Branching on symmetry in a 2-RDM bound: the out-of-plane π and unpaired electrons of the radical cation of propynal

C₃H₂O⁺, the radical cation of propynal (SMILES C#CC=O, with its heavy atoms numbered from the left). It lies in the xy plane. Bond lengths in Å: C1–C2 1.21; C3–O 1.17. We keep 5 electrons in 5 atom-centred combinations of ROHF/6-31G* orbitals of the doublet, and freeze the other 22. They are 1 = pz(C3), 2 = pz(O), 3 = pz(C1), 4 = pz(C2), 5 = p(O).

H = Σ h_pq E_pq + ½ Σ (pq|rs)(E_pq E_rs − δ_qr E_ps), where E_pq = a_p†a_q + b_p†b_q, and a and b annihilate up and down electrons. Our bounds are for this finite model, defined by these rounded integrals, with h_pq = h_qp, (pq|rs) = (qp|rs) = (rs|pq) and all others zero. All energies are in millihartree.
h11 = −2009, h22 = −2682, h33 = −1326, h44 = −1695, h55 = −2597, h12 = −171, h13 = 25, h14 = −114, h23 = −10, h24 = 16, h34 = −173
(11|11) = 663, (11|22) = 393, (11|33) = 191, (11|44) = 329, (11|55) = 389, (22|22) = 848, (22|33) = 145, (22|44) = 214, (22|55) = 702, (33|33) = 641, (33|44) = 358, (33|55) = 155, (44|44) = 647, (44|55) = 235, (55|55) = 721
(12|12) = 6, (14|14) = 4, (15|15) = 2, (25|25) = 38, (34|34) = 6, (45|45) = 3
(11|13) = 2, (11|14) = −10, (11|23) = −1, (11|24) = −2, (11|34) = −6, (22|12) = −8, (22|14) = −9, (22|23) = 3, (22|24) = 4, (22|34) = −2, (33|12) = −2, (33|13) = 2, (33|14) = −5, (33|24) = 3, (33|34) = −7, (44|12) = −5, (44|14) = −6, (44|23) = −1, (44|24) = 7, (44|34) = −9, (55|12) = −8, (55|14) = −8, (55|23) = 2, (55|24) = 4, (55|34) = −3
(12|14) = −1, (12|24) = −1, (15|25) = −1

We want a narrow window on the energy E of the lowest doublet. Does symmetry help more than further positivity conditions? The variational 2-RDM (two-electron reduced density matrix) lower bound, or bootstrap, is a semidefinite program. Its unknowns are the one- and two-body moments (expectation values), and it minimizes ⟨H⟩ under conditions that the true state meets. The moments that it finds, the minimizer, need not be those of any state. They can be taken real, and averaged over spin rotations and the changes of orbitals' signs that leave H unchanged. For an open shell, averaging over rotations makes the program smaller but the bound weaker. We start with the sum rules ⟨N⟩ = 5, ⟨E_pq N⟩ = 5⟨E_pq⟩ and ⟨S²⟩ = ¾, and with ⟨O†O⟩ ≥ 0 for every O that removes two electrons (the P condition), adds two (Q) or moves one (G). Our plan from the start is to branch on a symmetry. In the first step we compare that with some cheap conditions, and then we set a target for the gap. At each later step we try further conditions, going on to larger ones, up to a limit, if none gains much. We shortlist them by their results, and from that list keep the cheapest that meets the target, or else the cheapest that gains at least nine tenths as much as the best.

For orbital 1, say, α1 = a1†a1, β1 = b1†b1, α1′ = 1 − α1, n1 = E11, q1 = n1 − 1, S1 is its spin, and s1 projects on single occupation. A configuration lists the number of electrons in each orbital. The upper bound comes from a trial state, here the lowest doublet eigenvector, at −7888.382. Its main configurations, with their weights rounded down, are 02111 26.7%, 11111 23.4%, 02021 14.9%, 11021 10.5%, 12011 6.4%, 12101 5.9%. Numbers are computed in floating point unless they are called proved. Proved bounds are rounded outwards. Unproved energies and gains can be off by 1 in their last digit, as we round them so that they add up. Working uses the printed numbers, an expectation value given without working uses the unrounded moments, and a 0 may be a small number rounded.

Step 1. P, Q and G give −7896.274, which leaves a gap of 7.892. We show a few of the moments, rounded, in units of 10⁻⁴. We mostly pick ones that differ a lot from the trial state's, or that a test below depends on.
moment | meaning | trial state | minimizer
q4 | excess electrons in pz(C2) | 1192 | 1029
s4 | pz(C2) singly occupied | 5958 | 6100
S2·S5 | spin correlation of pz(O) and p(O) | 296 | 521
S3·S5 | spin correlation of pz(C1) and p(O) | −160 | −422
S4·S5 | spin correlation of pz(C2) and p(O) | 75 | 266
E41 | an electron from pz(C3) to pz(C2) | 4021 | 4110
E21² | a pair from pz(C3) to pz(O) | 1743 | 1437
Against the trial state, the minimizer changes the terms of H that move no electrons by −16.74. Among the others, it saves most on moving an electron from pz(C3) to pz(C2) (−2.51).

To find the numbered tests, we scan thousands of simple inequalities at the minimizer, and pick a few that it breaks, favouring short ones with a large estimated gain.

(1) X = −q3 − q4, or 2 less the electrons in pz(C1) and pz(C2), takes integer values, so X² ≥ X.
⟨X⟩ = ⟨−q3 − q4⟩ = −(−2875) − 1029 = 1846
⟨X²⟩ = ⟨2 − s3 − s4 + 2 q3q4⟩ = 20000 − 6007 − 6100 + 2(−3049) = 1795
⟨½X(X − 1)⟩ = ½(1795) − ½(1846) = −25.5, which is impossible. The trial state gives 42.

Erdahl's T2 condition is ⟨O†O + OO†⟩ ≥ 0 for any sum O of products of a creator followed by two annihilators. The three-body terms cancel. Braces limit O to some orbitals. Three sets in braces give the orbitals for each of O's three factors. Doublet or quartet limits O to that spin. We can ask that a few orbitals have a positive reduced density matrix, with only the electron numbers and spins that the other orbitals can complete. Its higher moments are new unknowns, shared with any other condition on those orbitals.
A condition's cost is its number of Lagrange multipliers: one for an equation or inequality, and r(r + 1)/2 for each spin block with r rows, which makes 1000 for P, Q and G. Its least eigenvalue is that of its matrix at the current minimizer, in the moments' units, with a row for each distinct product of operators. Its gain is the rise in the bound when we add it and solve again. A density matrix has a row for each allowed state. Higher moments are chosen to make the least eigenvalue as large as possible, even where kept conditions share them.
To search for good orbitals for a type of condition, we estimate the gains of many choices, solve with up to three of the most promising, and list the best. Other candidates may just take the orbitals of a numbered test. In all we solve with 13 conditions, and list 6.
condition | cost | least eigenvalue | gain
(1) for every choice of orbitals | 10 | – | 0.148
density matrix of {3,4} | 15 | −6.6 | 0.428
density matrix of {1,2} | 15 | −0.98 | 0.011
T2 on {3,4}†{1,2}{1,2} | 39 | −31 | 0.086
quartet T2 on {1,2,4} | 45 | −25 | 0.371
doublet T2 on {1,3,4}†{5}{1,3,4} | 171 | −116 | 0.403

Now consider symmetry. Every term of H changes the number of electrons in {5} by an even amount, so an eigenstate can be taken to have a definite parity there, which is that of the number of singly occupied orbitals.
{5} is odd in the trial state, which requires −1 + s5 = 0. The minimizer has ⟨−1 + s5⟩ = −10000 + 9799 = −201, which shows that it mixes in the other parity.

We can add the density matrix of such a set with both parities, or branch: solve once with only its even states and once with only its odd ones, and take the lower of the two bounds.
orbitals | both parities | even | odd | gain
{5} | −7896.274 | −7819.130 | −7892.290 | 3.984
As planned, we branch on {5}, which gains more than the best of the conditions above, though we put a low cap on their cost. Adding all of T1 instead, as defined below, would gain 5.224 at a cost of 875. The even branch is already above the trial state, so only the odd one needs more work, and its gap is 3.908. We set a target of 0.4. From now on, a density matrix keeps only the states that can occur in that branch.

Step 2.
moment | meaning | trial state | minimizer
q1q3 | excess electrons in pz(C3) times excess electrons in pz(C1) | 985 | 1112
S1·S4 | spin correlation of pz(C3) and pz(C2) | −665 | −798
S3·S5 | spin correlation of pz(C1) and p(O) | −160 | −666
S4·S5 | spin correlation of pz(C2) and p(O) | 75 | 366
E41 | an electron from pz(C3) to pz(C2) | 4021 | 4070

T1 is like T2, but for products of three annihilators. The negative eigenvalues of the whole T1 matrix, over spin orbitals, add up to −949 in those units, with most weight on products of the orbitals 125 (17%), 345 (13%), 134 (8%) and 124 (7%). Those of T2 add up to −4639, led by 1†34 (5%), 3†12 (4%), 4†12 (4%) and 2†34 (4%).

(2) This tests the amplitude for moving two electrons from pz(C3) to pz(O) and pz(C2) with the T2 operators u = b1†a3a4, v = b2†a1a3 and w = b4†a1a3, writing (u,v) for ⟨u†v + vu†⟩.
(u,u) = ⟨β1′α3α4 + β1α3′α4′⟩ = ⟨β1 − β1α3 − β1α4 + α3α4⟩ = 3113 − 1200 − 1738 + 21 = 196
(v,v) = ⟨α1β2′α3 + α1′β2α3′⟩ = ⟨β2 − α1β2 + α1α3 − β2α3⟩ = 7724 − 2722 + 1045 − 2778 = 3269
(w,w) = ⟨α1α3β4′ + α1′α3′β4⟩ = ⟨β4 + α1α3 − α1β4 − α3β4⟩ = 5588 + 1045 − 1738 − 2573 = 2322
(u,v) = ⟨a4†b2†b1a1⟩ = 791
(u,w) = ⟨a4†b4†b1a1⟩ = 165
(v,w) = ⟨b4†b2 − b4†b2α1 − b4†b2α3⟩ = −781 − (−79) − (−427) = −275
For O = 8u − 2v − w, (O,O) = 64(196) + 4(3269) + 2322 − 32(791) − 16(165) + 4(−275) = −1110, which is impossible. The trial state gives 678. Mixing in 1110/1788 ≈ 62% of the trial state would repair it, so alone it can close at most that much of the gap.

(3) X = α1 + α3 + α4 − 1 takes integer values, so X(X − 1) ≥ 0.
⟨½X(X − 1)⟩ = ⟨1 − α1 − α3 − α4 + α1α3 + α1α4 + α3α4⟩ = 10000 − 3113 − 3576 − 5588 + 1045 + 1206 + 21 = −5, which is impossible. The trial state gives 1. So alone it can close at most 5/6 ≈ 83% of the gap.

T2′ extends T2 by letting each of its two squares add its own single annihilators, on any of the same orbitals, to O.
We solve with 16 conditions, and list 9.
condition | cost | least eigenvalue | gain
(2) alone | 1 | – | 0.272
(3) alone | 1 | – | 0.075
(2) with any coefficients | 6 | −17 | 0.313
density matrix of {3,4} | 15 | −1.6 | 0.031
T1 on {1,2,4} | 37 | −23 | 1.239
quartet T2 on {1,3,4} | 45 | −17 | 0.254
T1 on {1}{2,4}{1,2,3} | 51 | −26 | 1.296
density matrix of {1,3,4} | 91 | −5.3 | 2.369
T2′ on {1,3,4}†{3,4}{3,4} | 177 | −11 | 1.000
We keep the density matrix of {1,3,4}, and the gap falls to 1.539.

Step 3.
moment | meaning | trial state | minimizer
S1·S5 | spin correlation of pz(C3) and p(O) | −247 | −117
S2·S5 | spin correlation of pz(O) and p(O) | 296 | 437
S3·S5 | spin correlation of pz(C1) and p(O) | −160 | −432
E21 | an electron from pz(C3) to pz(O) | 7521 | 7524
E41 | an electron from pz(C3) to pz(C2) | 4021 | 4046

The negative eigenvalues of T1 add up to −705, led by 125 (21%), 345 (14%), 134 (9%) and 124 (7%). Those of T2 add up to −2711, led by 5†12 (5%), 2†25 (4%), 3†35 (4%) and 1†15 (4%).

(4) This tests the amplitude for moving an electron from pz(C3) to pz(C2) with the T2 operators u = a5†a1a2, v = a5†a2a4, w = a5†a1a4 and x = b5†a1b2.
(u,u) = ⟨α1α2α5′ + α1′α2′α5⟩ = ⟨α5 + α1α2 − α1α5 − α2α5⟩ = 333
(v,v) = ⟨α2α4α5′ + α2′α4′α5⟩ = ⟨α5 + α2α4 − α2α5 − α4α5⟩ = 2512
(w,w) = ⟨α1α4α5′ + α1′α4′α5⟩ = ⟨α5 + α1α4 − α1α5 − α4α5⟩ = 1901
(x,x) = ⟨α1β2β5′ + α1′β2′β5⟩ = ⟨β5 + α1β2 − α1β5 − β2β5⟩ = 2105
(u,v) = ⟨−a4†a1α2 + a4†a1α5⟩ = −790
(u,w) = ⟨a4†a2α1 − a4†a2α5⟩ = −528
(u,x) = ⟨a2†b5†b2a5⟩ = −291
(v,w) = ⟨a2†a1α4 − a2†a1α5⟩ = 453
(v,x) = 0
(w,x) = ⟨a4†b5†b2a5⟩ = 141
For O = 15u + 4v + 3w + 2x, (O,O) = 225(333) + 16(2512) + 9(1901) + 4(2105) + 120(−790) + 90(−528) + 60(−291) + 24(453) + 16(0) + 12(141) = −6570, which is impossible. The trial state gives 5833.

We solve with 18 conditions, and list 8.
condition | cost | least eigenvalue | gain
T2 on {5}†{1,2}{2,4} | 34 | −74 | 0.245
T1 on {1,2,4} | 37 | −8.9 | 0.068
quartet T2 on {3,4,5} | 45 | −42 | 0.026
T1 on {1}{2,4}{1,2,3} | 51 | −18 | 0.254
T2′ on {1,2} | 81 | 12 | 0.000
(4) for every choice of orbitals | 120 | – | 0.062
T1 on {1,2,3,4} | 220 | −28 | 0.883
T2′ on {1,2,4}†{5}{1,2,4} | 396 | −89 | 0.560
The last addition has cut the gain of T1 on {1,2,4} from 1.239 to 0.068. We keep T1 on {1,2,3,4}, and the gap falls to 0.656.

Step 4.
moment | meaning | trial state | minimizer
S1·S5 | spin correlation of pz(C3) and p(O) | −247 | −185
S2·S5 | spin correlation of pz(O) and p(O) | 296 | 382
S3·S5 | spin correlation of pz(C1) and p(O) | −160 | −313
E21 | an electron from pz(C3) to pz(O) | 7521 | 7524
E31 | an electron from pz(C3) to pz(C1) | 2446 | 2424
Against the trial state, the minimizer changes the terms of H that move no electrons by −0.71. Among the others, it saves most on moving an electron from pz(C3) to pz(O) (−0.17), then an electron from pz(C3) to pz(C1) (−0.11).

The negative eigenvalues of T1 add up to −231, led by 125 (58%), 345 (22%), 245 (6%) and 115 (3%). Those of T2 add up to −903, led by 5†12 (15%), 2†25 (13%), 1†15 (10%) and 3†35 (6%).

(5) This tests the amplitude for moving an electron from pz(C3) to pz(C2) with the T2 operators u = a5†a1a2, v = a5†a2a3, w = a5†a2a4 and x = b5†a1b2.
(u,u) = ⟨α1α2α5′ + α1′α2′α5⟩ = ⟨α5 + α1α2 − α1α5 − α2α5⟩ = 367
(v,v) = ⟨α2α3α5′ + α2′α3′α5⟩ = ⟨α5 + α2α3 − α2α5 − α3α5⟩ = 1893
(w,w) = ⟨α2α4α5′ + α2′α4′α5⟩ = ⟨α5 + α2α4 − α2α5 − α4α5⟩ = 2495
(x,x) = ⟨α1β2β5′ + α1′β2′β5⟩ = ⟨β5 + α1β2 − α1β5 − β2β5⟩ = 2091
(u,v) = ⟨−a3†a1α2 + a3†a1α5⟩ = −707
(u,w) = ⟨−a4†a1α2 + a4†a1α5⟩ = −834
(u,x) = ⟨a2†b5†b2a5⟩ = −254
(v,w) = ⟨a4†a3α2 − a4†a3α5⟩ = 1088
(v,x) = 0
(w,x) = 0
For O = 9u + 2v + 2w + x, (O,O) = 81(367) + 4(1893) + 4(2495) + 2091 + 36(−707) + 36(−834) + 18(−254) + 8(1088) + 4(0) + 4(0) = −1974, which is impossible. The trial state gives 2969.

We solve with 8 conditions, and list 6.
condition | cost | least eigenvalue | gain
T2 on {5}†{2}{1,3,4} | 27 | −66 | 0.084
T1 on {1,2,3} | 37 | 1.6 | 0.000
T1 on {5}{2,4}{1,2,3} | 81 | −70 | 0.123
T2 on {1,2,3}†{5}{1,2} | 99 | −67 | 0.167
T2′ on {1,2}†{5}{1,2} | 115 | −64 | 0.146
T2′ on {1,2,4}†{5}{1,2,4} | 396 | −74 | 0.287
We keep T2′ on {1,2,4}†{5}{1,2,4}, and the gap falls to 0.369.

That meets the target. Without branching, the same additions and the density matrix of {5} with both parities would leave 2.876. For comparison, the odd branch would leave 0.361 with all of T1 at a cost of 875, or 0.032 with all of T2′ at a cost of 10455.

For the member of the multiplet with Sz = S, which S₊ annihilates, instead of the average over rotations, P, Q and G alone would cost 2795 and leave an energy gap of 4.376.

For the conditions that we kept, the Lagrange multipliers write H as a constant plus terms with nonnegative expectation values (a sum-of-squares certificate, too long to print). Rounding them and the trial state, checking in exact arithmetic and rounding the result outwards proves that the even branch is at least −7819.131, and that −7888.751 ≤ E ≤ −7888.381.
Evaluating the certificate in the trial state shows where the remaining gap is, rounded so as to add up: 0.007 in P, 0.018 in Q, 0.147 in G, 0.012 in the density matrix of {1,3,4}, 0.057 in T1 on {1,2,3,4} and 0.128 in T2′ on {1,2,4}†{5}{1,2,4}. The other condition has under 0.001.